Particular solutions in a convex heptagon

The vertices are A(0, 0), B(3, 0), C(10, 1), D(10, 5), E(9, 6), F(6, 7) and G(0, 1), anticlockwise. Enclose the lowest eigenvalues of the continuum −∇² with hard walls.

Bounds are rounded outwards (lower ones down, upper ones up), and the relative error ε is rounded up.

In polar coordinates about a corner, with θ = 0 on the next side and continuous across the polygon, write [ν] = J_ν(0.7r) sin νθ. If ν is a multiple of 180°/angle, this vanishes on both adjacent sides. The sum u of the terms below solves −∇²u = 0.7²u exactly, and is fitted to be small on the walls. Every fit starts from an accurate finite-element estimate of the level.

corner | angle | terms | r, θ at (6.5, 3.5) | value there
A | 90° | −1.69[2] − 7.52[4] | 7.382, 28.3° | −2.734
B | 171.87° | 2.34[1.047] + 0.35[2.095] − 3.45[3.142] | 4.950, 36.9° | −0.688
C | 98.13° | 5.24[1.834] + 0.73[3.669] | 4.301, 54.5° | 2.508
D | 135° | 0.56[4/3] − 0.81[8/3] − 3.06[4] | 3.808, 68.2° | 0.574
E | 153.43° | 0.83[1.173] − 1.34[2.346] − 2.9[3.519] | 3.536, 63.4° | 0.420
F | 116.57° | 1.55[1.544] − 2.49[3.088] | 3.536, 53.1° | 0.667
G | 135° | 0.07[4/3] − 0.92[8/3] | 6.964, 111.0° | 0.258

side | u at its midpoint, corner by corner | proved bound on its size along the side
AB | −0.0876 + 0.3121 + 0.2330 − 0.4576 − 0.0041 = −0.0042 | 0.017
BC | −0.8590 − 0.0063 + 1.1155 − 0.4927 + 0.2576 = 0.0151 | 0.017
CD | −0.2786 − 1.0596 + 0.3408 + 1.2568 − 0.2552 = 0.0042 | 0.019
DE | 0.4457 − 1.0400 + 0.5711 + 0.2479 − 0.2134 = 0.0113 | 0.017
EF | 0.1484 − 1.1565 + 1.1683 − 0.0936 − 0.0599 = 0.0067 | 0.0100
FG | 0.0823 + 1.8356 − 0.8486 + 0.3699 − 1.4395 = −0.0003 | 0.012
GA | −0.0331 − 0.2581 − 0.0609 + 0.4040 − 0.0582 = −0.0063 | 0.0066

On the disc of radius 2.8 about (6.5, 3.5), the angular mean of u is 1.005 J₀(0.7r), whose square integrates to 1.005²π×2.8²(J₀² + J₁²), with J₀ = 0.247 and J₁ = 0.579 at the rim. So ‖u‖ ≥ 3.13. Then ε = (wall maximum)√area/‖u‖ ≤ 0.019√45.5/3.13 ≤ 0.041, and Moler–Payne puts a level between 0.7²/(1 ± ε), in [0.470, 0.511]. It is λ₁, since finite elements prove λ₂ ≥ 0.967. Longer sums, with the wavenumber refitted, give:

terms | relative error ε | lower | upper | time
24 | 0.0024 | 0.4909 | 0.4933 | 0.3 s
32 | 0.00019 | 0.49201 | 0.49220 | 0.4 s
40 | 2.9×10⁻⁵ | 0.492092 | 0.492121 | 0.5 s
48 | 1.6×10⁻⁶ | 0.4921057 | 0.4921074 | 0.5 s

With one corner left out and all 40 terms placed at the others, ε is 0.014 without E (ν = 1.173), 0.011 without D (ν = 4/3), 0.0089 without F (ν = 1.544), 0.0053 without B (ν = 1.047), 0.0017 without C (ν = 1.834), 0.00076 without G (ν = 4/3) and 2.7×10⁻⁵ without A (ν = 2).

Higher levels are enclosed in the same way, and numbered by finite-element bounds on their neighbours.

level | the one before ≤ | the next ≥ | ε, 48 terms | enclosure
2 | 0.493 | 1.39 | 3.8×10⁻⁵ | 0.974972 to 0.975047
3 | 0.976 | 1.56 | 1.5×10⁻⁵ | 1.411398 to 1.411441
4 | 1.42 | 2.22 | 9.5×10⁻⁵ | 1.58743 to 1.58774